Cutting planes from counting electrons and coupling spins: 4 electrons in 4 orbitals of triplet glycolonitrile with its C2–C3 bond stretched to 3.15 Å

Triplet glycolonitrile (C₂H₃NO, SMILES OCC#N, with its heavy atoms numbered from the left), with its C2–C3 bond stretched from 1.56 to 3.15 Å. Bond lengths in Å: C3–N 1.21. We keep 4 electrons in 4 localized ROHF/cc-pVDZ orbitals of the triplet, and freeze the other 26. Filled in the mean field: 1 = sp(C3). Half filled: 2 = sp(C2), 3 = π(C3–N). Empty: 4 = π*(C3–N).

H = Σ h_pq E_pq + ½ Σ (pq|rs)(E_pq E_rs − δ_qr E_ps), where E_pq = a_p†a_q + b_p†b_q, and a and b annihilate up and down electrons. Our bounds are for this finite model, defined by these rounded integrals, with h_pq = h_qp, (pq|rs) = (qp|rs) = (rs|pq) and all others zero. All energies are in millihartree.
h11 = −1769, h22 = −953, h33 = −1475, h44 = −1291, h12 = 22, h13 = 12, h14 = 24, h23 = 21, h24 = 46, h34 = −206
(11|11) = 645, (11|22) = 201, (11|33) = 368, (11|44) = 500, (22|22) = 562, (22|33) = 162, (22|44) = 185, (33|33) = 572, (33|44) = 499, (44|44) = 547
(12|12) = 4, (13|13) = 19, (14|14) = 73, (23|23) = 1, (24|24) = 5, (34|34) = 132
(11|12) = −28, (11|13) = −2, (11|14) = −1, (11|23) = −6, (11|24) = −20, (11|34) = 111, (22|12) = 18, (22|13) = −11, (22|14) = −21, (22|23) = 2, (22|24) = 34, (22|34) = 19, (33|12) = −12, (33|13) = 1, (33|14) = −2, (33|23) = 6, (33|24) = −21, (33|34) = −79, (44|12) = −19, (44|13) = −1, (44|14) = −3, (44|24) = −22, (44|34) = 27
(12|13) = −3, (12|14) = −7, (12|24) = 2, (12|34) = −6, (13|14) = 35, (13|23) = −1, (13|24) = −2, (13|34) = −2, (14|23) = −1, (14|24) = −4, (14|34) = −1, (23|24) = 1, (23|34) = −8

How far can a lower bound on the energy E of the lowest triplet be raised by linear inequalities that can be derived by hand, with no new matrix conditions? The variational 2-RDM (two-electron reduced density matrix) lower bound, or bootstrap, is a semidefinite program. Its unknowns are the one- and two-body moments (expectation values), and it minimizes ⟨H⟩ under conditions that the true state meets. The moments that it finds, the minimizer, need not be those of any state. They can be taken real, and averaged over spin rotations. For an open shell, averaging over rotations makes the program smaller but the bound weaker. We start with the sum rules ⟨N⟩ = 4, ⟨E_pq N⟩ = 4⟨E_pq⟩ and ⟨S²⟩ = 2, and with ⟨O†O⟩ ≥ 0 for every O that removes two electrons (the P condition), adds two (Q) or moves one (G). At each step we try several further conditions, and keep the cheapest that gains at least half as much as the best.

For orbital 1, say, α1 = a1†a1, β1 = b1†b1, α1′ = 1 − α1, n1 = E11, m1 = 2 − n1, q1 = n1 − 1, S1 is its spin, and s1 and d1 project on single and double occupation. A configuration lists the number of electrons in each orbital. The upper bound comes from a trial state, here the lowest triplet eigenvector, at −4054.509. Its main configurations, with their weights rounded down, are 2110 98.5%, 0112 0.84%, 0121 0.51%. Numbers are computed in floating point unless they are called proved. Proved bounds are rounded outwards. Unproved energies and gains can be off by 1 in their last digit, as we round them so that they add up. Working uses the printed numbers, an expectation value given without working uses the unrounded moments, and a 0 may be a small number rounded.

Step 1. P, Q and G give −4056.657, which leaves a gap of 2.148. We show a few of the moments, rounded, in units of 10⁻⁴. We mostly pick ones that differ a lot from the trial state's, or that a test below depends on.
moment | meaning | trial state | minimizer
d4 | π*(C3–N) doubly occupied | 86 | 168
q3 | excess electrons in π(C3–N) | 52 | 334
s3 | π(C3–N) singly occupied | 9946 | 9657
S2·S4 | spin correlation of sp(C2) and π*(C3–N) | 13 | 58
S3·S4 | spin correlation of π(C3–N) and π*(C3–N) | 0 | −84
E43 | an electron from π(C3–N) to π*(C3–N) | −16 | 112
E43² | a pair from π(C3–N) to π*(C3–N) | 0 | −255
Against the trial state, the minimizer changes the terms of H that move no electrons by +11.73. Among the others, it saves most on moving an electron from π(C3–N) to π*(C3–N) (−7.13), then a pair from π(C3–N) to π*(C3–N) (−3.36), then a pair from sp(C3) to π*(C3–N) (−2.17).

To find the numbered tests, we scan thousands of simple inequalities at the minimizer, and pick a few that it breaks, favouring short ones with a large estimated gain.

(1) The spin of sp(C2) can couple to π*(C3–N) only while that holds one electron, and S2·S4 is −¾ in a singlet and ¼ in a triplet. So S2·S4 ≤ ¼ s4.
⟨¼ s4 − S2·S4⟩ = ¼(6) − 58 = −56.5, which is impossible. The trial state gives 1.

(2) W = S3·S4 − 2 S2·S4 vanishes unless π*(C3–N) has an unpaired electron. If only orbital 3 has one too, W ≥ −¾, and if only 2 has, W ≥ −½. If both have, W is −¼ in the quartet and ¼ ± ½√7 in the doublets. So, rounding down, W ≥ −(9/8) s4.
⟨(9/8) s4 + S3·S4 − 2 S2·S4⟩ = (9/8)(6) + (−84) − 2(58) ≈ −193, which is impossible. The trial state gives 37. Mixing in 193/230 ≈ 84% of the trial state would repair it, so alone it can close at most that much of the gap.

(3) The spin of π*(C3–N) can't pair fully with sp(C3) and π(C3–N) at once. They have spin j ≤ 1, and its product with a spin ½ is at least −(j + 1)/2. So S4·(S1 + S3) ≥ −s4.
⟨s4 + S1·S4 + S3·S4⟩ = 6 + 4 + (−84) = −74, which is impossible. The trial state gives 57. So alone it can close at most 74/131 ≈ 56% of the gap.

A triangle inequality says that the probabilities of an occupation pattern on three spin orbitals and of its opposite have a nonnegative sum.
A condition's cost is its number of Lagrange multipliers: one for an equation or inequality, and r(r + 1)/2 for each spin block with r rows, which makes 424 for P, Q and G. Its gain is the rise in the bound when we add it and solve again.
condition | cost | gain
(1) alone | 1 | 0.296
(2) alone | 1 | 0.417
(3) alone | 1 | 0.325
(1), (2) and (3) | 3 | 0.476
(1) for every choice of orbitals | 12 | 0.664
(3) for every choice of orbitals | 12 | 0.325
(2) for every choice of orbitals | 24 | 0.486
all triangle inequalities | 112 | 0.913
We keep (1), (2) and (3), and the gap falls to 1.672.

Step 2.
moment | meaning | trial state | minimizer
q3 | excess electrons in π(C3–N) | 52 | 181
m1q2 | holes in sp(C3) times excess electrons in sp(C2) | 2 | 131
q2n4 | excess electrons in sp(C2) times electrons in π*(C3–N) | 0 | 106
S1·S2 | spin correlation of sp(C3) and sp(C2) | 0 | 64
E43 | an electron from π(C3–N) to π*(C3–N) | −16 | 37

(4) An orbital that is empty or doubly occupied acts as a spin ½ (Anderson's pseudospin), which adding a pair flips. W = ¼[(n2 − 1)(n4 − 1) − (E24² + E42²)] is a product of the pseudospins of sp(C2) and π*(C3–N). It is ¼ or −¾ if neither is singly occupied, and otherwise 0. So W ≤ ¼(1 − s2).
⟨¼(1 − s2) − W⟩ = ⟨¼ + ¼ q2 − ¼ s2 − ¼ q2n4 + ½ E42²⟩ = 2500 + ¼(−40) − ¼(9953) − ¼(106) + ½(1) = −24.25, which is impossible. The trial state gives 1.1.

(5) X = α2 + β2 − α1′ takes integer values, so X(X − 1) ≥ 0.
⟨½X(X − 1)⟩ = ⟨α1′ − α1′α2 − α1′β2 + α2β2⟩ = 228 − 126 − 168 + 4 = −62, which is impossible. The trial state gives 1.

(6) While sp(C3) holds one electron, the other orbitals have spin ½ or 3/2, to make 1 in all. Then S1·S = ½(S² + S1² − (S − S1)²) is 1 or −½. So S1·S ≤ s1.
⟨S1·S⟩ = ⟨¾ s1 + S1·S2 + S1·S3 + S1·S4⟩ = ¾(107) + 64 + 49 + 3 ≈ 196
⟨s1 − S1·S⟩ = 107 − 196 = −89, which is impossible. The trial state gives 0.

condition | cost | gain
(4) alone | 1 | 0.185
(5) alone | 1 | 0.322
(6) alone | 1 | 0.479
(6) for every choice of orbitals | 4 | 0.552
(4) for every choice of orbitals | 12 | 0.185
(5) for every choice of orbitals | 12 | 0.322
all triangle inequalities | 112 | 0.440
We keep (6) alone, and the gap falls to 1.193.

Step 3.
moment | meaning | trial state | minimizer
m1 | holes in sp(C3) | 280 | 554
q3 | excess electrons in π(C3–N) | 52 | 243
q2n4 | excess electrons in sp(C2) times electrons in π*(C3–N) | 0 | 35
S1·S2 | spin correlation of sp(C3) and sp(C2) | 0 | 109
E43 | an electron from π(C3–N) to π*(C3–N) | −16 | 112

(7) X = α3 + β3 + α4 − 1 takes integer values, so X(X − 1) ≥ 0.
⟨½X(X − 1)⟩ = ⟨1 − α3 − β3 − α4 + α3β3 + α3α4 + β3α4⟩ = 10000 − 5121 − 5121 − 156 + 244 + 66 + 73 = −15, which is impossible. The trial state gives 26.7. So alone it can close at most 15/41.7 ≈ 36% of the gap.

(8) W = ¼[(n2 − 1)(n4 − 1) + (E24² + E42²)] is a product of the pseudospins of sp(C2) and π*(C3–N). It is ¼ or −¾ if neither is singly occupied, and otherwise 0. So W ≤ ¼(1 − s2).
⟨¼(1 − s2) − W⟩ = ⟨¼ + ¼ q2 − ¼ s2 − ¼ q2n4 − ½ E42²⟩ = 2500 + ¼(0) − ¼(9991) − ¼(35) − ½(2) = −7.5, which is impossible. The trial state gives 0.9.

(9) The spin of sp(C2) can couple to sp(C3) only while that holds one electron. So S1·S2 ≤ ¼ s1.
⟨¼ s1 − S1·S2⟩ = ¼(253) − 109 ≈ −46, which is impossible. The trial state gives 0.7.

condition | cost | gain
(7) alone | 1 | 0.024
(8) alone | 1 | 0.023
(9) alone | 1 | 0.056
(7) for every choice of orbitals | 12 | 0.032
(8) for every choice of orbitals | 12 | 0.023
(9) for every choice of orbitals | 12 | 0.056
(5) for every choice of orbitals | 12 | 0.032
all triangle inequalities | 112 | 0.122
The last addition has cut the gain of (5) for every choice of orbitals from 0.322 to 0.032. We keep all triangle inequalities, and the gap falls to 1.071.

Step 4.
moment | meaning | trial state | minimizer
m1 | holes in sp(C3) | 280 | 511
q3 | excess electrons in π(C3–N) | 52 | 212
s3 | π(C3–N) singly occupied | 9946 | 9786
S1·S2 | spin correlation of sp(C3) and sp(C2) | 0 | 59
E43 | an electron from π(C3–N) to π*(C3–N) | −16 | 89
Against the trial state, the minimizer changes the terms of H that move no electrons by +5.88. Among the others, it saves most on moving an electron from π(C3–N) to π*(C3–N) (−2.86), then a pair from π(C3–N) to π*(C3–N) (−2.35), then a pair from sp(C3) to π*(C3–N) (−1.31).

(10) Let T = S1 + S3, the spin of sp(C3) and π(C3–N), and R = S − T. They must couple to spin 1, so T·S = ½(S² + T² − R²) is 0 if T² = 0, and otherwise has these ranges: T² = ¾, −½ to 1; T² = 2, −1 to 2. So 4 T² − 3 T·S ≥ 0.
⟨T²⟩ = ⟨¾ s1 + ¾ s3 + 2 S1·S3⟩ = ¾(213) + ¾(9786) + 2(−7) ≈ 7485
⟨T·R⟩ = ⟨S1·S2 + S1·S4 + S2·S3 + S3·S4⟩ = 59 + 1 + 2445 + (−1) = 2504
With T·S = T² + T·R, ⟨4 T² − 3 T·S⟩ = ⟨T² − 3 T·R⟩ = 7485 − 3(2504) = −27, which is impossible. The trial state gives 4.9. So alone it can close at most 27/31.9 ≈ 85% of the gap.

(11) While sp(C2) holds one electron, the other orbitals have spin ½ or 3/2, to make 1 in all. Then S2·S = ½(S² + S2² − (S − S2)²) is 1 or −½. So S2·S ≤ s2.
⟨S2·S⟩ = ⟨¾ s2 + S1·S2 + S2·S3 + S2·S4⟩ = ¾(9991) + 59 + 2445 + 3 ≈ 10000
⟨s2 − S2·S⟩ = 9991 − 10000 = −9, which is impossible. The trial state gives 1.1.

condition | cost | gain
(10) alone | 1 | 0.010
(11) alone | 1 | 0.027
(9) alone | 1 | 0.018
(10) and (11) | 2 | 0.027
(11) for every choice of orbitals | 4 | 0.028
(10) for every choice of orbitals | 6 | 0.010
(9) for every choice of orbitals | 12 | 0.018
We keep (11) alone, and the gap falls to 1.044.

One more scan finds no promising inequality that differs much from the earlier tests, so we stop.

Erdahl's T1 condition is ⟨O†O + OO†⟩ ≥ 0 for any sum O of products of three annihilators. The three-body terms cancel. T2 is like T1, but for products of a creator followed by two annihilators. T2′ extends T2 by letting each of its two squares add its own single annihilators, on any of the same orbitals, to O.
These four additions cost 117, and close 51% of the gap. Leaving out each addition in turn would lose 0.034, 0.055, 0.080 and 0.027. For comparison, P, Q and G would leave 0.091 with all of T1 at a cost of 220, or 0.037 with all of T2′ at a cost of 2928. On top of all of T2′, our inequalities would still gain 0.010, so it doesn't imply them all.

For the member of the multiplet with Sz = S, which S₊ annihilates, instead of the average over rotations, P, Q and G alone would cost 1156 and leave an energy gap of 0.000.

For the conditions that we kept, the Lagrange multipliers write H as a constant plus terms with nonnegative expectation values (a sum-of-squares certificate, too long to print). Rounding them and the trial state, checking in exact arithmetic and rounding the result outwards proves −4055.554 ≤ E ≤ −4054.509.
Evaluating the certificate in the trial state shows where the remaining gap is, rounded so as to add up: 0.439 in P, 0.205 in Q, 0.380 in G, 0.007 in (1), (2) and (3), 0.001 in (6), 0.008 in all triangle inequalities and 0.004 in (11).